Electrons at fillings 2/9, 2/5 and 4/5 of the lowest Landau level, in a square quantum well

Spin-polarized electrons on the infinite plane are confined to the lowest Landau level, with ν particles per flux quantum. Lengths are in magnetic lengths ℓ, and energies in e²/ℓ. The heights z and z′ are averaged over the lowest subband of a well of width 6, with density ∝ sin²(πz/6). The pair potential is v(r) = ⟨1/√(r² + (z − z′)²)⟩, with transform v̂(k) = (2π/k)⟨exp(−k|z − z′|)⟩. We bound ε, the least interaction energy per particle less the uniform mean field, in this projected model.

Bounds are rounded outwards: lower ones and their terms down, and upper ones (the trial states' energies) up. Gaps and percentages come from the printed numbers.

The guiding centres Rⱼ have a structure factor s = ⟨|Σⱼ exp(ik·Rⱼ)|²⟩/N ≥ 0, averaged over angles and without the mean density's peak. Write x = k² and [f] = ∫s f exp(−x/2) dx. A particle has on average aₘ = 2ν − 2(−1)ᵐ + [Lₘ] ≥ 0 partners of relative angular momentum m, with Laguerre's Lₘ(x). The statistics make aₘ = 0 for even m. Pairs of holes can't be negative in number either, so aₘ ≥ 8 − 4/ν for odd m. With U = v̂/(4π), ε = ε₀ + [U]/2, where ε₀ = −½∫U exp(−x/2) dx = −0.336633, rounded down. Since s ≥ 0, any W ≤ U has [W] ≤ [U]. A certificate is a W whose moment the constraints bound from below. Interval arithmetic proves each inequality for all x > 0.

Those are the pair constraints. For three-fermion operators O, ⟨O†O + OO†⟩ ≥ 0 gives matrix conditions on the same unknowns. T2 is for a pair with odd m and a hole with angular momentum j about it, up to some m + j. Its diagonal is aₘ/4 + [ψ] ≥ 1, where ψ = 2(i!/(i + l)!) xˡ Lᵢ⁽ˡ⁾(x)² exp(−x/2), i = min(m, j) and l = |m − j|. T1 is for three particles, up to some total angular momentum, and starts with 3a₁ + a₃ ≥ 16 − 16/(3ν).

ν = 2/9.
W = 0.1861L₀ + 0.0574L₁ + 0.0182L₂ + 0.0053L₃ = 0.267 − 0.1097x + 0.0341x²/2 − 0.0053x³/6 ≤ U

x | 0.5 | 1 | 1.9 | 4 | 7.7 | 10 | 15
U | 0.3490 | 0.1988 | 0.1141 | 0.0579 | 0.0311 | 0.0242 | 0.0163
W | 0.2163 | 0.1735 | 0.1141 | 0.0445 | 0.0299 | −0.0083 | −0.5235

So [W] = 0.2832 − 0.534ν + 0.0574a₁ + 0.0053a₃, and ε ≥ −0.33664 + 0.08226 = −0.25438.

ν = 2/5.
W = 0.1566L₀ + 0.0394L₁ + 0.0108L₂ + 0.0029L₃ = 0.2097 − 0.0697x + 0.0195x²/2 − 0.0029x³/6 ≤ U

x | 0.5 | 1 | 2 | 2.8 | 4 | 7.2 | 10 | 15
U | 0.3490 | 0.1988 | 0.1090 | 0.0804 | 0.0579 | 0.0332 | 0.0242 | 0.0163
W | 0.1772 | 0.1493 | 0.1054 | 0.0804 | 0.0560 | 0.0329 | 0.0044 | −0.2733

So [W] ≥ 0.09017 + 0.0307a₁ + 0.0029(3a₁ + a₃ − 8/3), and ε ≥ −0.33664 + 0.04508 = −0.29156.

ν = 4/5.
W = 0.1912L₀ + 0.061L₁ + 0.02L₂ + 0.0061L₃ = 0.2783 − 0.1193x + 0.0383x²/2 − 0.0061x³/6 ≤ U

x | 0.5 | 1 | 1.8 | 4 | 7.6 | 10 | 15
U | 0.3490 | 0.1988 | 0.1197 | 0.0579 | 0.0315 | 0.0242 | 0.0163
W | 0.2233 | 0.1771 | 0.1197 | 0.0424 | 0.0314 | −0.0164 | −0.6337

So [W] = 0.04422 + 0.061(a₁ − 3) + 0.0061(a₃ − 3), and ε ≥ −0.336633 + 0.022110 = −0.314523.

Upper bounds come from Hartree–Fock states. Uniform occupation gives νε₀, and each density wave adds its direct energy less its exchange.

State | ν = 2/9 | ν = 2/5 | ν = 4/5
uniform occupation | −0.0748 | −0.1346 | −0.26930
stripes | −0.2089 (period 5.1) | −0.2494 (period 4.4) | −0.30295 (period 5.3)
triangular Wigner crystal | −0.2364 | −0.2637 | −0.31008 (of holes)
triangular crystal of 2-particle bubbles | −0.1928 | −0.2521 | −0.29767 (of holes)

Optimized lower bounds follow, first from the pair constraints up to a given m, and last with one group of them left out.

Constraints | ν = 2/9 | ν = 2/5 | ν = 4/5 | Time
s ≥ 0 alone | −0.3367 | −0.3367 | −0.33664 | –
m ≤ 1 | −0.2691 | −0.2956 | −0.31880 | 0.1 s
m ≤ 3 | −0.2543 | −0.2935 | −0.31452 | 0.07 s
m ≤ 5 | −0.2510 | −0.2925 | −0.31337 | 0.09 s
m ≤ 7 | −0.2508 | −0.2925 | −0.31316 | 0.1 s
m ≤ 11 | −0.2506 | −0.2921 | −0.31316 | 0.2 s
m ≤ 15 | −0.2505 | −0.2920 | −0.31313 | 0.2 s
m ≤ 19 | −0.2504 | −0.2920 | −0.31310 | 0.2 s
pairs and T1 to 15 | −0.2504 | −0.2908 | −0.31310 | 0.3 s
pairs and T2 to 4 | −0.2504 | −0.2920 | −0.31310 | 0.3 s
pairs and T2 to 10 | −0.2500 | −0.2867 | −0.31303 | 0.6 s
pairs and T1 to 15 and T2 to 16 | −0.2485 | −0.2858 | −0.31282 | 2.7 s
m ≤ 19 without the statistics' zeros | −0.2506 | −0.2934 | −0.31312 | –
m ≤ 19 without aₘ ≥ 0 | −0.2887 | −0.2997 | −0.31310 | –
m ≤ 19 without hole pairs | – | – | −0.32430 | –

With gaps relative to the best trial state's gain over uniform occupation:
At ν = 2/9, −0.2485 ≤ ε ≤ −0.2364 (7.5%); T1 and T2 close 14% of the gap that pairs leave.
At ν = 2/5, −0.2858 ≤ ε ≤ −0.2637 (17%); T1 and T2 close 22% of the gap that pairs leave.
At ν = 4/5, −0.31282 ≤ ε ≤ −0.31008 (6.7%); T1 and T2 close 9.3% of the gap that pairs leave.

The first amplitudes at the relaxations' optima are uncertified, and 0 means under 0.0005.

m | 1 | 3 | 5 | 7
pseudopotential Vₘ | 0.368 | 0.255 | 0.207 | 0.179
ν = 2/9: aₘ with pair constraints | 0 | 0 | 0 | 3.39
with T1 and T2 | 0 | 0 | 1.18 | 0.83
in the best trial state | 0.03 | 0.31 | 1.03 | 1.64
ν = 2/5: aₘ with pair constraints | 0 | 2.04 | 4.30 | 0.17
with T1 and T2 | 0.07 | 2.92 | 1.84 | 0.82
in the best trial state | 0.58 | 2.01 | 2.12 | 1.28
ν = 4/5: aₘ with pair constraints | 3.00 | 3.00 | 3.00 | 3.21
with T1 and T2 | 3.00 | 3.00 | 3.09 | 3.27
in the best trial state | 3.00 | 3.04 | 3.18 | 3.35